Anisotropic two-photon Rabi model with a Kerr term: sixth level of a sector

A doublet (σz = ±1, σ₊ = σ₋† = |↑⟩⟨↓|) couples to an untruncated oscillator a. In units of a's quantum,
H = a†a + 1.5σz + 0.25a†²a² + 0.6(a²σ₊ + a†²σ₋) + 0.2(a†²σ₊ + a²σ₋).
Enclose the sixth-lowest eigenvalue E among the states that H connects to |0,↓⟩ (no quanta).

Bounds are rounded outwards (lower ones down, upper ones up). Gaps and percentage errors come from the printed numbers.

a²σ₊ annihilates |0,↓⟩, and a†²σ₊ and a†²σ₋ alternately generate |0,↓⟩, |2,↑⟩, |4,↓⟩, |6,↑⟩, |8,↓⟩, …. In this chain d(n) = ⟨n|H|n⟩ and β(n) = ⟨n−1|H|n⟩², counting sites from 0.
|4j,↓⟩: d(2j) = 4j − 1.5 + 0.25(4j)(4j−1) = 4j² + 3j − 1.5, β(2j) = 0.36(4j)(4j−1).
|4j+2,↑⟩: d(2j+1) = (4j+2) + 1.5 + 0.25(4j+2)(4j+1) = 4j² + 7j + 4, β(2j+1) = 0.04(4j+2)(4j+1).
Thus d = −1.5, 4, 5.5, 15, 20.5, 34, 43.5, 61, … and β = 0, 0.08, 4.32, 1.2, 20.16, 3.6, 47.52, 7.28, ….

For any weight q > 0, a link can lower the energy by at most qψ(n)² + (β/q)ψ(n−1)², by a completed square. So H ≥ diag R, with R(n) = d(n) − q(n) − β(n+1)/q(n+1) and q(0) = 0. For the tail, q(2j) = 4j and q(2j+1) = 4j+2 give
R(2j) = 4j² + 3j − 1.5 − 4j − 0.04(4j+1) = 4j² − 1.16j − 1.54,
R(2j+1) = 4j² + 7j + 4 − (4j+2) − 0.36(4j+3) = 4j² + 1.56j + 0.92.
Beyond site 8, R(n) ≥ R(9) = 71.16 ≥ x = 30.637, so there the pivots of H − x, eliminated inwards by p(n) = d(n) − x − β(n+1)/p(n+1), are at least q(n). From q(9) = 18, rounding down:
p(8): 43.863 − 12.24/18 → 43.183
p(7): 30.363 − 86.4/43.183 → 28.362
p(6): 12.863 − 7.28/28.362 → 12.606
p(5): 3.363 − 47.52/12.606 → −0.407
p(4): −10.137 + 3.6/0.407 → −1.292
p(3): −15.637 + 20.16/1.292 → −0.034
p(2): −25.137 + 1.2/0.034 → 10.157
p(1): −26.637 − 4.32/10.157 → −27.063
p(0): −32.137 + 0.08/27.063 → −32.135
With five negative pivots, Sylvester's law of inertia allows at most five levels below x, so E ≥ 30.637.

Cutting the chain after site 8 can only raise each level (Ritz). At x = 30.639, rounding up:
p(8): 43.861 → 43.861
p(7): 30.361 − 86.4/43.861 → 28.392
p(6): 12.861 − 7.28/28.392 → 12.605
p(5): 3.361 − 47.52/12.605 → −0.408
p(4): −10.139 + 3.6/0.408 → −1.315
p(3): −15.639 + 20.16/1.315 → −0.308
p(2): −25.139 + 1.2/0.308 → −21.242
p(1): −26.639 + 4.32/21.242 → −26.435
p(0): −32.139 + 0.08/26.435 → −32.135
Six are negative, so E < 30.639.

Likewise, with more digits and enough sites to converge, for levels 1 to 7:
level | uncoupled | lower | upper
1 | −1.5 | −1.5164 | −1.5163
2 | 4 | 2.5179 | 2.5180
3 | 5.5 | 6.8440 | 6.8441
4 | 15 | 12.5781 | 12.5782
5 | 20.5 | 22.7301 | 22.7302
6 | 34 | 30.6374 | 30.6375
7 | 43.5 | 46.6499 | 46.6500
Levels 1 and 2 stay at least 4.03 apart.

Levels 5 to 7 have the mean spacing D ≈ 12.0. Each row is a separate certificate, whose pivots keep more digits than the worked ones.
last site kept | lower (pivots) | upper (chain cut there) | gap/D | time
5 | 30.45 | 34.29 | 0.32 | 4 ms
6 | 30.57 | 30.70 | 0.011 | 4 ms
7 | 30.629 | 30.642 | 0.0011 | 4 ms
8 | 30.637390 | 30.637453 | 5.3e-6 | 4 ms
9 | 30.6374339 | 30.6374360 | 1.8e-7 | 4 ms
10 | 30.6374355059 | 30.6374355106 | 3.9e-10 | 5 ms

The uncertified eigenvector's largest weights are 74.0% on |10,↑⟩, 22.1% on |12,↓⟩ and 3.4% on |8,↓⟩, with ⟨a†a⟩ ≈ 10.4 and ⟨σz⟩ ≈ 0.489. Second-order perturbation theory about site 5 gives 34 + 3.6/13.5 − 47.52/9.5 ≈ 29.265, which is too low by 11% of D.